Consistent marginals for the spin-½ Heisenberg kagome strip

Each cell n ∈ ℤ has spins aₙ, bₙ, cₙ, dₙ and fₙ of length ½ (ħ = 1), and

H = Σₙ [aₙ·cₙ + bₙ·cₙ + cₙ·dₙ + cₙ·fₙ + 0.5 (aₙ·dₙ + bₙ·fₙ) + 1.5 (dₙ·aₙ₊₁ + fₙ·bₙ₊₁)].

Bound the ground-state energy per cell, e, by requiring a cluster's density matrix to look translation invariant.

Gaps and percentages come from the printed, rounded numbers, unless stated otherwise.

On the consecutive sites a₁, b₁, c₁, d₁, f₁, a₂, b₂ (written a₁…b₂), sharing each term equally among its copies gives

K = a₁·c₁ + b₁·c₁ + c₁·d₁ + c₁·f₁ + (1/2) (a₁·d₁ + b₁·f₁) + (3/2) (d₁·a₂ + f₁·b₂),

whose translates add up to H. The sectors of K begin at −3.340 for total spin ½ (14 multiplets), −2.355 for 3/2 (14), −0.693 for 5/2 (6) and 2 for 7/2 (1). So e ≥ −3.340 (bounds are verified and rounded outwards). Averaged over translations, the true state has the same reduced density matrix (marginal) on a₁b₁ and a₂b₂, and minimizing ⟨K⟩ under that condition raises the bound to −3.203. To see what matters, each row below requires one more operator to have the same mean on all its copies in the cluster. Each was picked for its gain and simplicity, from up to 13 tried at that step.

operator | copies' means in the previous optimal density matrix | e ≥ | part of the full gain so far
aₙ·bₙ | 0.24, 0.01 | −3.203 | 100%

The multipliers of these conditions add terms that cancel between translates. Rounded, they give the certificate

K′ = a₁·c₁ + b₁·c₁ + c₁·d₁ + c₁·f₁ + 0.5 a₁·d₁ + 0.5 b₁·f₁ + 1.5 d₁·a₂ + 1.5 f₁·b₂ + 0.7 a₁·b₁ − 0.7 a₂·b₂.

The sectors of K′ begin at −3.205 for total spin ½, −2.307 for 3/2, −0.693 for 5/2 and 2 for 7/2. So e ≥ −3.205. The last row's −3.203 uses the multipliers before rounding, in a separate certificate.

On a₁…c₂, equal shares give −3.0090, and equal marginals on a₁b₁c₁ and a₂b₂c₂ give −2.9977.

operator | copies' means in the previous optimal density matrix | e ≥ | part of the full gain so far | lost if only this row is dropped (from unrounded values)
aₙ·bₙ | 0.24, 0.08 | −2.9982 | 96% | 92%
aₙ·cₙ | −0.266, −0.294 | −2.9980 | 97% | 3%
bₙ·cₙ | −0.258, −0.294 | −2.9977 | 100% | 3%

Rounded, the multipliers of these conditions give

K″ = 0.515 a₁·c₁ + 0.485 a₂·c₂ + 0.515 b₁·c₁ + 0.485 b₂·c₂ + c₁·d₁ + c₁·f₁ + 0.5 a₁·d₁ + 0.5 b₁·f₁ + 1.5 d₁·a₂ + 1.5 f₁·b₂ + 0.08 a₁·b₁ − 0.08 a₂·b₂.

The lowest sectors of K″ begin at −2.997 for total spin 0, −2.9979 for 1 and −2.372 for 2. So e ≥ −2.9979. The last row's −2.9977 uses the multipliers before rounding, in a separate certificate.

Matrix-product states of bond dimension χ give e ≤ −2.272 (χ = 2), −2.849 (χ = 4), −2.898 (χ = 8), −2.907 (χ = 16) and −2.909 (χ = 32). The best product state found has −1.500, so the correlation energy is about 1.409. The table's three lower bounds impose no condition, equal means for the terms of H, and equal marginals. The gap from the third to −2.909 is given relative to the correlation energy.

best cluster tried of each length | states | no condition | terms of H | marginals | gap | time
a₁…b₂ | 128 | −3.340 | −3.340 | −3.203 | 21% | 0.1 s
a₁…c₂ | 256 | −3.0090 | −3.009 | −2.9977 | 6.3% | 0.2 s
d₁…b₃ | 512 | −2.9972 | −2.9972 | −2.9972 | 6.3% | 0.1 s
a₁…f₂ | 1024 | −3.308 | −3.005 | −2.9972 | 6.3% | 0.5 s
c₁…c₃ | 2048 | −3.014 | −2.960 | −2.953 | 3.1% | 1 s
b₁…c₃ | 4096 | −3.074 | −2.957 | −2.948 | 2.8% | 4 s

Hence −2.948 ≤ e ≤ −2.909. The lower bound comes from the marginals on b₁…c₃, by a separate certificate that is not printed. On b₁…c₃, operators outside H close 19% of the gap left at −2.957.

uncertified mean (a selection) | optimum on 7 spins | on 12 | trial state
aₙ·cₙ | −0.398 | −0.274 | −0.266
bₙ·cₙ | −0.398 | −0.279 | −0.266
cₙ·dₙ | −0.157 | −0.274 | −0.266
cₙ·fₙ | −0.157 | −0.281 | −0.266
aₙ·dₙ | 0.013 | 0.034 | 0.043
bₙ·fₙ | 0.013 | 0.051 | 0.043
dₙ·aₙ₊₁ | −0.702 | −0.628 | −0.629
fₙ·bₙ₊₁ | −0.702 | −0.627 | −0.629

The optimum has entropy 1.62 bits on a₁…b₂ but 1.96 on a₁b₁, a drop that no translation-invariant state can have. On b₁…c₃ the drop is 0.73 bits.

With coefficient g on O = dₙ·aₙ₊₁ + fₙ·bₙ₊₁, equal marginals within b₁…c₃ and freshly optimized trial states with χ ≤ 16 give:

g | e ≥ | e ≤ | product state | gap | ⟨O⟩ at the optimum | in the trial state
0.375 | −1.624 | −1.599 | −0.937 | 3.8% | −1.076 | −1.031
0.75 | −2.043 | −2.006 | −1.125 | 4.2% | −1.154 | −1.133
1.5 | −2.948 | −2.907 | −1.500 | 2.9% | −1.254 | −1.258
2.25 | −3.918 | −3.882 | −1.875 | 1.8% | −1.328 | −1.337
3 | −4.935 | −4.905 | −2.250 | 1.1% | −1.379 | −1.387